Quantum bond vibrations in a C₁₄H₈ skeleton with three five-membered rings and one six-membered ring

In a Su–Schrieffer–Heeger model without Coulomb terms, 14 π electrons in all, each of spin ½, move on 14 carbon atoms, bonded along 1–2–3–4–5–6–7–8–1, 2–6, 5–11–12–13–14–10–11, 7–9–10. The one-electron matrix h has −t on each of the 17 bonds, and each t is the coordinate of its own untruncated oscillator, with the potential (t − 1)²/κ and the quantum ω. In units of an unstrained bond's hopping, κ = 0.8 and ω = 0.1. Enclose the ground energy E, counted from the free oscillators' zero-point energy.

Bounds are rounded outwards (lower ones down, upper ones up), and both terms of a bond's energy are rounded so as to lower it. The tables' gaps come from the printed numbers.

At t = 1, det(x + h) = (x² + x − 1)(x¹² − x¹¹ − 15x¹⁰ + 14x⁹ + 81x⁸ − 73x⁷ − 190x⁶ + 173x⁵ + 176x⁴ − 173x³ − 30x² + 45x − 7). The occupied Hückel levels are −2.563, −2.072, −1.650, −1.229, −0.912, −0.618, −0.461, which before rounding give −19.009. A Lewis structure that doubles 1–8, 2–6, 3–4, 5–11, 7–9, 10–14, 12–13, at t = 1.8, gives E ≤ −7·2.8 = −19.6.

At any geometry the electrons' energy is at least −tr|X|, with X = h − μ, and tr|X| ≤ tr(A + XA⁻¹X)/2 for every matrix A > 0. That is quadratic in the t's, so H lies above a set of softened harmonic oscillators. For μ = 0 and a diagonal A, each atom adds −A/2. A bond gains −ct², with c the mean of 1/A on its two atoms, and its ground energy is −c/(1 − κc) + (ω/2)(√(1 − κc) − 1).
A = 2.4, as in McClelland's bound, gives E ≥ −14·1.2 − 17(0.625 + 0.0092) = −27.5814. Better, take A = 2.2 on the eight atoms with two bonds and 2.6 on the six atoms with three bonds:
four bonds of type 2–2: c = 5/11, 1 − κc = 7/11, energy −0.7143 − 0.0102
eight bonds of type 2–3: c = 60/143, 1 − κc = 95/143, energy −0.6316 − 0.0093
five bonds of type 3–3: c = 5/13, 1 − κc = 9/13, energy −0.5556 − 0.0084
So E ≥ −(8·2.2 + 6·2.6)/2 − 4·0.7245 − 8·0.6409 − 5·0.564 = −27.4452.

From above, relaxing the bonds to t = 1 + κp, with p the bond order, moves the levels to −3.67, −2.98, −2.42, −1.81, −1.38, −0.91, −0.78, at an elastic cost of 4.482. From the unrounded levels, that determinant gives E ≤ −23.420, and mixing in states with one phonon and one electron–hole pair gives E ≤ −23.500 (40 ms). The unrounded levels' HOMO–LUMO gap goes from 0.246 to 0.555. The tables give upper minus lower bound relative to the upper bound's gain over Hückel, here 4.491. The choice A = |X|, with μ at the Fermi level, makes the inequality exact at one geometry. At the relaxed one its diagonal is 1.91, 2.10, 1.92, 1.89, 2.16, 2.09, 2.23, 1.82, 1.87, 2.24, 2.18, 1.78, 1.99, 1.72. The first two rows are worked above, and the last bound is a separate certificate with a full matrix A.
A | E ≥ | gap
a number | −27.5814 | 91%
by number of bonds | −27.4452 | 88%
|X| with every t ≈ 1.45 | no bound: the oscillators are unstable | undefined
|X| at the relaxed geometry | no bound: the oscillators are unstable | undefined
optimized (70 ms) | −23.905 | 9.0%

The optimized A leaves frequencies of 0.17 to 0.82 times ω. Against the determinant it loses 0.485, 22% of that in the potential's minimum and 78% in zero-point energy, while the phonon admixture gains 0.080. Uncertified:
bonds | Hückel p | relaxed t | mean t in the lower bound
1–2 | 0.58 | 1.46 | 1.43
1–8 | 0.66 | 1.57 | 1.57
2–3 | 0.42 | 1.26 | 1.36
2–6 | 0.56 | 1.48 | 1.40
3–4 | 0.78 | 1.70 | 1.61
4–5 | 0.47 | 1.28 | 1.34
5–6 | 0.47 | 1.37 | 1.40
5–11 | 0.56 | 1.53 | 1.45
6–7 | 0.49 | 1.38 | 1.39
7–8 | 0.56 | 1.41 | 1.38
7–9 | 0.53 | 1.49 | 1.46
9–10 | 0.63 | 1.47 | 1.50
10–11 | 0.51 | 1.39 | 1.37
10–14 | 0.46 | 1.43 | 1.37
11–12 | 0.49 | 1.31 | 1.40
12–13 | 0.65 | 1.59 | 1.50
13–14 | 0.67 | 1.46 | 1.52

one change | range of relaxed t | E ≥, relaxed A | E ≥, optimized A | E ≤ | gap
ω = 0.03 | as above | unstable | −23.626 | −23.446 | 4.1%
ω = 0.3 | as above | unstable | −24.573 | −23.626 | 21%
ω = 0.5 | as above | unstable | −25.138 | −23.727 | 30%
ω = 1 | as above | unstable | −26.352 | −23.923 | 49%
κ = 0.1 | 1.04 to 1.08 | −19.636 | −19.632 | −19.570 | 11%
κ = 0.2 | 1.08 to 1.16 | −20.261 | −20.247 | −20.131 | 10%
κ = 0.3 | 1.12 to 1.24 | −20.886 | −20.859 | −20.692 | 9.9%
κ = 1.2 | 1.34 to 2.08 | unstable | −26.383 | −25.822 | 8.2%
κ = 1.5 | 1.40 to 2.37 | unstable | −28.275 | −27.638 | 7.4%